Anisotropic Rabi model with a Kerr term: which of two sectors lies lower

A doublet (σz = ±1, σ₊ = σ₋† = |↑⟩⟨↓|) couples to an untruncated oscillator a. In units of a's quantum,
H = a†a + 0.5σz + 0.2a†²a² + (aσ₊ + a†σ₋) + 0.8(a†σ₊ + aσ₋).
E₁ is the lowest energy among the states that H connects to |0,↓⟩ (no quanta), and E₂ the same for |0,↑⟩. Enclose E₂ − E₁.

Bounds, which may include a small safety margin, are rounded outwards (lower ones down, upper ones up), and pivots are rounded down. Gaps come from the printed numbers.

First sector. aσ₊ annihilates |0,↓⟩, and a†σ₊ and a†σ₋ alternately generate |0,↓⟩, |1,↑⟩, |2,↓⟩, |3,↑⟩, |4,↓⟩, …. In this chain d(n) = ⟨n|H|n⟩ and β(n) = ⟨n−1|H|n⟩², counting sites from 0.
|2j,↓⟩: d(2j) = 2j − 0.5 + 0.2(2j)(2j−1) = 0.8j² + 1.6j − 0.5, β(2j) = 2j.
|2j+1,↑⟩: d(2j+1) = (2j+1) + 0.5 + 0.2(2j+1)(2j) = 0.8j² + 2.4j + 1.5, β(2j+1) = 0.64(2j+1).
Thus d = −0.5, 1.5, 1.9, 4.7, 5.9, 9.5, 11.5, 15.9, … and β = 0, 0.64, 2, 1.92, 4, 3.2, 6, 4.48, ….

Second sector. aσ₋ annihilates |0,↑⟩, and a†σ₋ and a†σ₊ alternately generate |0,↑⟩, |1,↓⟩, |2,↑⟩, |3,↓⟩, |4,↑⟩, ….
|2j,↑⟩: d(2j) = 2j + 0.5 + 0.2(2j)(2j−1) = 0.8j² + 1.6j + 0.5, β(2j) = 0.64(2j).
|2j+1,↓⟩: d(2j+1) = (2j+1) − 0.5 + 0.2(2j+1)(2j) = 0.8j² + 2.4j + 0.5, β(2j+1) = 2j+1.
Thus d = 0.5, 0.5, 2.9, 3.7, 6.9, 8.5, 12.5, 14.9, … and β = 0, 1, 1.28, 3, 2.56, 5, 3.84, 7, ….

In the first sector, ψ = (50, −25, 15, −4, 1) has Σψ² = 3367 and Σdψ² = −1250 + 937.5 + 427.5 + 75.2 + 5.9 = 196.1, and the links subtract 2(1250√0.64 + 375√2 + 60√1.92 + 4√4) ≥ 3242.9, so ⟨H⟩ ≤ (196.1 − 3242.9)/3367 ≤ −0.904. For any weight q > 0, a link can lower the energy by at most qψ(n)² + (β/q)ψ(n−1)², by a completed square. So H ≥ diag R, with R(n) = d(n) − q(n) − β(n+1)/q(n+1) and q(0) = 0. In the second sector, q(2j) = 1.25(2j) and q(2j+1) = 1.25(2j+1) give
R(2j) = 0.8j² + 1.6j + 0.5 − 1.25(2j) − 0.8 = 0.8j² − 0.9j − 0.3,
R(2j+1) = 0.8j² + 2.4j + 0.5 − 1.25(2j+1) − 0.512 = 0.8j² − 0.1j − 1.262.
Beyond site 4, R(n) ≥ R(5) = 1.738 ≥ x = −0.745, so there the pivots of H − x, eliminated inwards by p(n) = d(n) − x − β(n+1)/p(n+1), are at least q(n). From q(5) = 6.25, rounding down:
p(4): 7.645 − 5/6.25 → 6.845
p(3): 4.445 − 2.56/6.845 → 4.071
p(2): 3.645 − 3/4.071 → 2.908
p(1): 1.245 − 1.28/2.908 → 0.804
p(0): 1.245 − 1/0.804 → 0.001
All are positive, so E₂ ≥ −0.745 > −0.904 ≥ E₁.

Conversely, for E₂, ψ = (40, −50, 19, −8, 2) has Σψ² = 4529 and Σdψ² = 800 + 1250 + 1046.9 + 236.8 + 27.6 = 3361.3, and the links subtract 2(2000√1 + 950√1.28 + 152√3 + 16√2.56) ≥ 6727.3, so ⟨H⟩ ≤ (3361.3 − 6727.3)/4529 ≤ −0.743. For E₁, q(2j) = 1.25(2j) and q(2j+1) = 1.25(2j+1) give
R(2j) = 0.8j² + 1.6j − 0.5 − 1.25(2j) − 0.512 = 0.8j² − 0.9j − 1.012,
R(2j+1) = 0.8j² + 2.4j + 1.5 − 1.25(2j+1) − 0.8 = 0.8j² − 0.1j − 0.55.
Beyond site 4, R(n) ≥ R(5) = 2.45 ≥ x = −0.907, and from q(5) = 6.25:
p(4): 6.807 − 3.2/6.25 → 6.295
p(3): 5.607 − 4/6.295 → 4.971
p(2): 2.807 − 1.92/4.971 → 2.42
p(1): 2.407 − 2/2.42 → 1.58
p(0): 0.407 − 0.64/1.58 → 0.001
Hence 0.159 ≤ E₂ − E₁ ≤ −0.743 + 0.907 = 0.164.

With more digits, and the two gaps' sum relative to the splitting of about 0.161:
last site kept | E₁ | E₂ | both gaps/splitting | decided | time
1 | [−1.12, −0.78] | [−0.79, −0.49] | 4.0 | no | 8 ms
2 | [−0.915, −0.884] | [−0.750, −0.693] | 0.55 | yes | 6 ms
3 | [−0.9063, −0.9026] | [−0.7463, −0.7390] | 0.068 | yes | 9 ms
4 | [−0.90541, −0.90517] | [−0.74411, −0.74352] | 0.0052 | yes | 6 ms
6 | [−0.90531698, −0.90531664] | [−0.74391498, −0.74391408] | 7.7e-6 | yes | 7 ms
So 0.1614016 ≤ E₂ − E₁ ≤ 0.1614029 from the last row, against 1 without the coupling. The last row's upper states have ⟨a†a⟩ ≈ 0.337 and ⟨σz⟩ ≈ −0.610, against ⟨a†a⟩ ≈ 0.761 and ⟨σz⟩ ≈ −0.125 (uncertified).

With the couplings scaled by λ:
λ | E₂ − E₁
0.25 | [0.754, 0.755]
0.5 | [0.523, 0.524]
0.75 | [0.320, 0.321]
1 | [0.161, 0.162]
1.25 | [0.0593, 0.0594]
1.5 | [0.00878, 0.00879]
2 | [−0.0112, −0.0111]
Both levels are continuous in λ, so they cross between λ = 1.5 and 2.